Ground-state phase diagram of the Ising model on the compressed body-centred tetragonal lattice

The infinite compressed body-centred tetragonal lattice consists of the integer points (x, y, z) with all three coordinates even or all odd, with metric R² = 2x² + 2y² + z². Each site has a spin σ = ±1, and H = Σ J σᵢσⱼ + Σ Y σᵢσⱼσₖσₗ, counting each pair once, with couplings labelled by symmetry class. Y acts on every image of the tetrahedron (1,1,−1), (0,0,0), (2,0,0), (1,1,1) (4 per site).

class | R² | example | pairs per site
1 | 4 | (0,0,0) to (0,0,2) | 1
2 | 5 | (0,0,0) to (1,1,1) | 4
4 | 12 | (0,0,0) to (2,0,2) | 4

Bound the ground-state energy per site, E₀, for all real J₁, J₂, J₄ and Y.

With spatial averages C = ⟨σᵢσⱼ⟩ and U = ⟨σᵢσⱼσₖσₗ⟩, the energy per site is E = J₁C₁ + 4J₂C₂ + 4J₄C₄ + 4YU. An inequality that holds in every state of a small cluster can be averaged over all the cluster's symmetry images. That makes it a linear constraint on these moments in any configuration, periodic or not. Below, a, b, c, … are the values on a cluster's sites, in order, and brackets give the classes of their pairs.

On the triangle a (0,0,0), b (1,1,1), c (2,0,2) [ab, bc in class 2; ac in 4], ⟨(a−b+c)²⟩ = 3 − 4C₂ + 2C₄ ≥ 1, as the sum is odd, so L₁ = 1 − 2C₂ + C₄ ≥ 0.
On the sites of L₁, (a+b+c)² ≥ 1 gives L₂ = 1 + 2C₂ + C₄ ≥ 0.
On the triangle a (0,0,0), b (1,1,1), c (0,0,2) [ac in 1; ab, bc in 2], (a−b+c)² ≥ 1 gives L₃ = 1 + C₁ − 2C₂ ≥ 0.
On the sites of L₃, (a+b+c)² ≥ 1 gives L₄ = 1 + C₁ + 2C₂ ≥ 0.
On the tetrahedron a (1,1,−1), b (0,0,0), c (2,0,0), d (1,1,1), add these lines, whose means follow the arrows:
  −(ab + ac + bd + cd) → −4C₂
  2abcd → 2U
Over 2⁴ states the least sum is −2, so L₅ = 1 − 2C₂ + U ≥ 0.
On the sites of L₅, add:
  ab + ac + bd + cd → 4C₂
  2abcd → 2U
Over 2⁴ states the least sum is −2, so L₆ = 1 + 2C₂ + U ≥ 0.
On a (0,0,0), b (2,0,0), c (1,−1,1), d (1,1,1), e (0,0,2), add:
  −2ae → −2C₁
  −be → −C₄
  ab − cd → 0, in a further class 3, with R² = 8
  acde → U
Over 2⁵ states the least sum is −2, so L₇ = 2 − 2C₁ − C₄ + U ≥ 0.
On the sites of L₇, add:
  −2ae → −2C₁
  be → C₄
  cd − ab → 0, in class 3
  −acde → −U
Over 2⁵ states the least sum is −2, so L₈ = 2 − 2C₁ + C₄ − U ≥ 0.
On the sites of L₇, add:
  2ae → 2C₁
  −(ac + ad + ce + de) → −4C₂
  −be → −C₄
  cd − ab → 0, in class 3
  acde → U
Over 2⁵ states the least sum is −2, so L₉ = 2 + 2C₁ − 4C₂ − C₄ + U ≥ 0.
On the sites of L₇, add:
  2ae → 2C₁
  ac + ad + ce + de → 4C₂
  −be → −C₄
  cd − ab → 0, in class 3
  acde → U
Over 2⁵ states the least sum is −2, so L₁₀ = 2 + 2C₁ + 4C₂ − C₄ + U ≥ 0.
On the sites of L₇, add:
  4ae → 4C₁
  −(ac + ad + ce + de) − 2(bc + bd) → −8C₂
  2be → 2C₄
  2ab − 2cd → 0, in class 3
  −4acde → −4U
Over 2⁵ states the least sum is −6, so L₁₁ = 3 + 2C₁ − 4C₂ + C₄ − 2U ≥ 0.
On the sites of L₇, add:
  4ae → 4C₁
  2(bc + bd) + ac + ad + ce + de → 8C₂
  2be → 2C₄
  2ab − 2cd → 0, in class 3
  −4acde → −4U
Over 2⁵ states the least sum is −6, so L₁₂ = 3 + 2C₁ + 4C₂ + C₄ − 2U ≥ 0.
On the octahedron a (0,0,0), b (2,0,0), c (1,−1,1), d (1,1,1), e (0,0,2), f (2,0,2), add:
  4(ae + bf) → 8C₁
  −(ac + ad + bc + bd + ce + cf + de + df) → −8C₂
  2(af + be) → 4C₄
  2(ab + ef) − 4cd → 0, in class 3
  −2(acde + bcdf) → −4U
Over 2⁶ states the least sum is −8, so L₁₃ = 2 + 2C₁ − 2C₂ + C₄ − U ≥ 0.
On the sites of L₁₃, add:
  4(ae + bf) → 8C₁
  ac + ad + bc + bd + ce + cf + de + df → 8C₂
  2(af + be) → 4C₄
  2(ab + ef) − 4cd → 0, in class 3
  −2(acde + bcdf) → −4U
Over 2⁶ states the least sum is −8, so L₁₄ = 2 + 2C₁ + 2C₂ + C₄ − U ≥ 0.

These, with the obvious 1 − C₄ ≥ 0 and 1 − U ≥ 0, enclose a polytope with 9 vertices. As E is linear, its least value at a vertex bounds E₀ from below.

vertex | k with Lₖ = 0 | C₁ | C₂ | C₄ | U | E
I | 1, 3, 5, 7, 8, 9, 11 | 1 | 1 | 1 | 1 | J₁ + 4J₂ + 4J₄ + 4Y
II | 1, 2, 5, 6, 7, 8 | 1 | 0 | −1 | −1 | J₁ − 4J₄ − 4Y
III | 2, 4, 6, 7, 8, 10, 12 | 1 | −1 | 1 | 1 | J₁ − 4J₂ + 4J₄ + 4Y
IV | 5, 6, 7, 9, 10 | 0 | 0 | 1 | −1 | 4J₄ − 4Y
V | 3, 4, 9, 10, 11, 12, 13, 14 | −1 | 0 | 1 | 1 | 4J₄ + 4Y − J₁
VI | 1, 2, 3, 4, 5, 6, 9, 10, 13, 14 | −1 | 0 | −1 | −1 | −J₁ − 4J₄ − 4Y
VII | 1, 3, 11, 13 | −1/3 | 1/3 | −1/3 | 1/3 | (4J₂ + 4Y − J₁ − 4J₄)/3
VIII | 2, 4, 12, 14 | −1/3 | −1/3 | −1/3 | 1/3 | (4Y − J₁ − 4J₂ − 4J₄)/3
IX | 1, 2, 8, 11, 12, 13, 14 | 0 | 0 | −1 | 1 | 4Y − 4J₄

Periodic structures realize these:
I: σ = +1 everywhere.
II: σ = −1 only where x − y ≡ 0 mod 4 (2-site cell).
III: σ = −1 only where x ≡ 0 mod 2 (2-site cell).
IV: σ = −1 only where x + y + z ≡ 0 mod 4 (4-site cell).
V: σ = −1 only where x + y + z ≡ 0, 1 mod 4 (4-site cell).
VI: σ = −1 only where z ≡ 0, 1 mod 4 (4-site cell).
VII: σ = −1 only where x + y − 2z ≡ 0, 2, 4 mod 12 (6-site cell).
VIII: σ = −1 only where 3x + 3y + 2z ≡ 0, 2, 6 mod 12 (6-site cell).
IX: σ = −1 only at (0,0,0), (0,0,2), (1,1,3), (1,3,3), with periods (2,2,0), (2,−2,0), (0,0,4) (8-site cell).

As all 9 are realized, the bound is always exact. A realized vertex is a ground state wherever no adjacent vertex (in brackets) is lower, for example:
VII: J₁ + 2J₂ + 4J₄ + 2Y ≥ 0 (I), 8J₄ + 4Y ≥ J₁ + 2J₂ (V), J₁ + 2J₂ + 4J₄ + 8Y ≤ 0 (VI), J₁ + 8Y ≥ 4J₂ + 8J₄ (IX).
VIII: J₁ + 4J₄ + 2Y ≥ 2J₂ (III), 2J₂ + 8J₄ + 4Y ≥ J₁ (V), 2J₂ ≥ J₁ + 4J₄ + 8Y (VI), J₁ + 4J₂ + 8Y ≥ 8J₄ (IX).
IX: J₁ + 4J₂ + 8J₄ ≥ 0 (I), J₁ ≥ 8Y (II), J₁ + 8J₄ ≥ 4J₂ (III), 8J₄ ≥ J₁ (V), J₁ + 8Y ≤ 0 (VI), 4J₂ + 8J₄ ≥ J₁ + 8Y (VII), 8J₄ ≥ J₁ + 4J₂ + 8Y (VIII).

The last table starts from the box in which each moment has its own range, and admits the Lₖ by cluster size. It counts the region's vertices and those that a structure realizes. The searches whose results were kept took 1 s.

inequalities | vertices | realized | relative volume
none | 16 | 2 | 5.76
up to 3 sites | 10 | 5 | 1.92
up to 4 sites | 9 | 5 | 1.44
up to 5 sites | 8 | 7 | 1.02
up to 6 sites | 9 | 9 | 1.00